Mean inverse distances in the exact ground state of masses 5, 1 and ∞ and charges −1, −1 and 3

In the 3D continuum (ħ = 1), three particles with masses 5, 1 and ∞ and charges −1, −1 and 3 have
H = p₁²/10 + p₂²/2 + 1/r₁₂ − 3/r₁₃ − 3/r₂₃.
E is the bottom of the spectrum, with particle 3 fixed. Bound ⟨1/r₁₂⟩ and ⟨1/r₂₃⟩ in the ground state.

Final and intermediate bounds are rounded outwards (lower ones down, upper ones up), with their coefficients rounded in the safe direction. Percentages come from the printed numbers.

1. A trial state. Any state's mean energy bounds E from above. Put r₁₂ = x + y, r₁₃ = x + z, r₂₃ = y + z, with volume r₁₂r₁₃r₂₃ dx dy dz. For the weight exp(−αx − βy − γz), let Π = αβγ. In units of 1/Π³, the overlap (the integral of 1) is 2(α + β + γ)(αβ + αγ + βγ) − 4Π, and the integral of 1/r₁₂ is 2α²β² + (α + β + γ)Π. By parts, ψ = e^(−F) has ⟨p²⟩ = ⟨∇²F⟩/2. Take ψ = exp(−7r₁₃/2 − r₂₃/2).
ψ² has (α, β, γ) = (7, 1, 8), Π = 56 and overlap 2·16·71 − 4·56 = 2048. 1/r₁₂ gives 2·7² + 896 = 994, 1/r₁₃ gives 2·56² + 896 = 7168 and 1/r₂₃ gives 2·8² + 896 = 1024.
Then p₁² gives (7/2)·7168 = 25088 and p₂² gives (1/2)·1024 = 512. The kinetic energy is 0.1·25088 + (1/2)·512 = 2764.8 and the net attraction is −994 + 3·7168 + 3·1024 = 23582.
Multiplying the exponents by λ gives ⟨H⟩ ≤ 1.35λ² − 11.5146λ. At λ ≈ 4.265, E ≤ −11.5146²/(4·1.35) ≤ −24.552. That's below the threshold −45/2, so a ground state exists.

2. Bazley's bound. Without 1/r₁₂ the ground state is exp(−15r₁₃ − 3r₂₃), at −45/2 − 9/2 = −27, and the next level is 27/8 higher. The bare ground state has ⟨r₁₂⟩ = 3/30 + 3/6 − (3·15² + 7·15·3 + 3·3²)/(2·18³) ≤ 0.5129, so by Cauchy–Schwarz 1/r₁₂ is at least 1/0.5129 times its projector. That lifts this one state and leaves the next level where it is.
E ≥ −27 + min(1/0.5129, 27/8) ≥ −25.051.

3. Varying the repulsion. The ground state is a trial state for H + s/r₁₂, so a lower bound L on that gives s⟨1/r₁₂⟩ ≥ L + 24.552.
s = −1: L = −27, so ⟨1/r₁₂⟩ ≤ 2.45.
s = −0.5: L = −27 + min((1/2)/0.5129, 27/8) ≥ −26.026, so ⟨1/r₁₂⟩ ≤ 2.95.
s = 0.4: L = −27 + min(1.4/0.5129, 27/8) ≥ −24.271, so ⟨1/r₁₂⟩ ≥ 0.702.
s = 0.7: L = −27 + min(1.7/0.5129, 27/8) ≥ −23.686, so ⟨1/r₁₂⟩ ≥ 1.23.
s = 1.5: L = −27 + min(2.5/0.5129, 27/8) = −23.625, so ⟨1/r₁₂⟩ ≥ 0.618.

4. Varying particle 2's attraction. The same works for H + s/r₂₃. For 1s exponents a and b, ⟨r₁₂⟩ = 3/(2a) + 3/(2b) − (3a² + 7ab + 3b²)/(2(a + b)³).
s = −2: the exponent becomes 5 and ⟨r₁₂⟩ ≤ 0.3204; L = −45/2 − 5²/2 + min(1/0.3204, 9.375) ≥ −31.879, so ⟨1/r₂₃⟩ ≤ 3.67.
s = −1: the exponent becomes 4 and ⟨r₁₂⟩ ≤ 0.3917; L = −45/2 − 4²/2 + min(1/0.3917, 6) ≥ −27.948, so ⟨1/r₂₃⟩ ≤ 3.40.
s = 1: the exponent becomes 2 and ⟨r₁₂⟩ ≤ 0.7588; L = −45/2 − 2²/2 + min(1/0.7588, 1.5) ≥ −23.183, so ⟨1/r₂₃⟩ ≥ 1.36.

5. The virial theorem. The kinetic energy is T = −E ≥ 24.552, and dilating the bare bound −27 limits the attraction to 2√(27T). The repulsion is the attraction less 2T, and that limit falls for T > 27/4, so ⟨1/r₁₂⟩ ≤ 2(√(27·24.552) − 24.552) ≤ 2.39.

Result: 1.23 ≤ ⟨1/r₁₂⟩ ≤ 2.39 and 1.36 ≤ ⟨1/r₂₃⟩ ≤ 3.40. The trial state has 2.07 and 2.13, and the widths are 56.0% and 95.8% of those, against 2.0% for the energy. A large basis gives 2.01 and 2.09 (uncertified).

Second case. Three particles with masses 5, 1 and ∞ and charges −1/2, −1 and 3 have
H = p₁²/10 + p₂²/2 + 1/(2r₁₂) − 3/(2r₁₃) − 3/r₂₃.

1. A trial state. Take ψ = exp(−11r₁₃/2 − 2r₂₃).
ψ² has (α, β, γ) = (11, 4, 15), Π = 660 and overlap 2·30·269 − 4·660 = 13500. 1/r₁₂ gives 2·44² + 19800 = 23672, 1/r₁₃ gives 2·165² + 19800 = 74250 and 1/r₂₃ gives 2·60² + 19800 = 27000.
Then p₁² gives (11/2)·74250 = 408375 and p₂² gives 2·27000 = 54000. The kinetic energy is 0.1·408375 + (1/2)·54000 = 135675/2 and the net attraction is −(1/2)·23672 + (3/2)·74250 + 3·27000 = 180539.
Multiplying the exponents by λ gives ⟨H⟩ ≤ 5.025λ² − 13.373λ. At λ ≈ 1.331, E ≤ −13.373²/(4·5.025) ≤ −8.897. That's below the threshold −45/8, so a ground state exists.

2. Bazley's bound. Without 1/(2r₁₂) the ground state is exp(−15r₁₃/2 − 3r₂₃), at −45/8 − 9/2 = −81/8, and the next level is 27/8 higher. The bare ground state has ⟨r₁₂⟩ = 3/15 + 3/6 − (3·(15/2)² + 7·(15/2)·3 + 3·3²)/(2·(21/2)³) ≤ 0.5475, so by Cauchy–Schwarz 1/(2r₁₂) is at least (1/2)/0.5475 times its projector.
E ≥ −81/8 + min((1/2)/0.5475, 27/8) ≥ −9.212.

3. Varying the repulsion. The ground state is a trial state for H + s/r₁₂, so a lower bound L on that gives s⟨1/r₁₂⟩ ≥ L + 8.897.
s = −0.5: L = −81/8 = −10.125, so ⟨1/r₁₂⟩ ≤ 2.46.
s = −0.25: L = −81/8 + min((1/4)/0.5475, 27/8) ≥ −9.669, so ⟨1/r₁₂⟩ ≤ 3.09.
s = 0.6: L = −81/8 + min(1.1/0.5475, 27/8) ≥ −8.116, so ⟨1/r₁₂⟩ ≥ 1.30.
s = 1.3: L = −81/8 + min(1.8/0.5475, 27/8) ≥ −6.838, so ⟨1/r₁₂⟩ ≥ 1.58.
s = 2.2: L = −81/8 + min(2.7/0.5475, 27/8) = −6.75, so ⟨1/r₁₂⟩ ≥ 0.975.

4. Varying particle 2's attraction. The same works for H + s/r₂₃.
s = −2: the exponent becomes 5 and ⟨r₁₂⟩ ≤ 0.3704; L = −45/8 − 5²/2 + min((1/2)/0.3704, 4.21875) ≥ −16.776, so ⟨1/r₂₃⟩ ≤ 3.94.
s = −0.8: the exponent becomes 3.8 and ⟨r₁₂⟩ ≤ 0.4522; L = −45/8 − 3.8²/2 + min((1/2)/0.4522, 4.21875) ≥ −11.740, so ⟨1/r₂₃⟩ ≤ 3.56.
s = 0.8: the exponent becomes 2.2 and ⟨r₁₂⟩ ≤ 0.7182; L = −45/8 − 2.2²/2 + min((1/2)/0.7182, 1.815) ≥ −7.349, so ⟨1/r₂₃⟩ ≥ 1.93.
s = 2: the exponent becomes 1 and ⟨r₁₂⟩ ≤ 1.518; L = −45/8 − 1²/2 + min((1/2)/1.518, 0.375) ≥ −5.796, so ⟨1/r₂₃⟩ ≥ 1.55.

5. The virial theorem. The kinetic energy is T = −E ≥ 8.897, and dilating the bare bound −81/8 limits the attraction to 2√((81/8)T). The repulsion is the attraction less 2T, and that limit falls for T > 81/32, so ⟨1/r₁₂⟩ ≤ 2(√((81/8)·8.897) − 8.897)/(1/2) ≤ 2.38.

Result: 1.58 ≤ ⟨1/r₁₂⟩ ≤ 2.38 and 1.93 ≤ ⟨1/r₂₃⟩ ≤ 3.56. The trial state has 2.33 and 2.66, and the widths are 34.3% and 61.3% of those, against 3.5% for the energy. A large basis gives 2.27 and 2.65 (uncertified).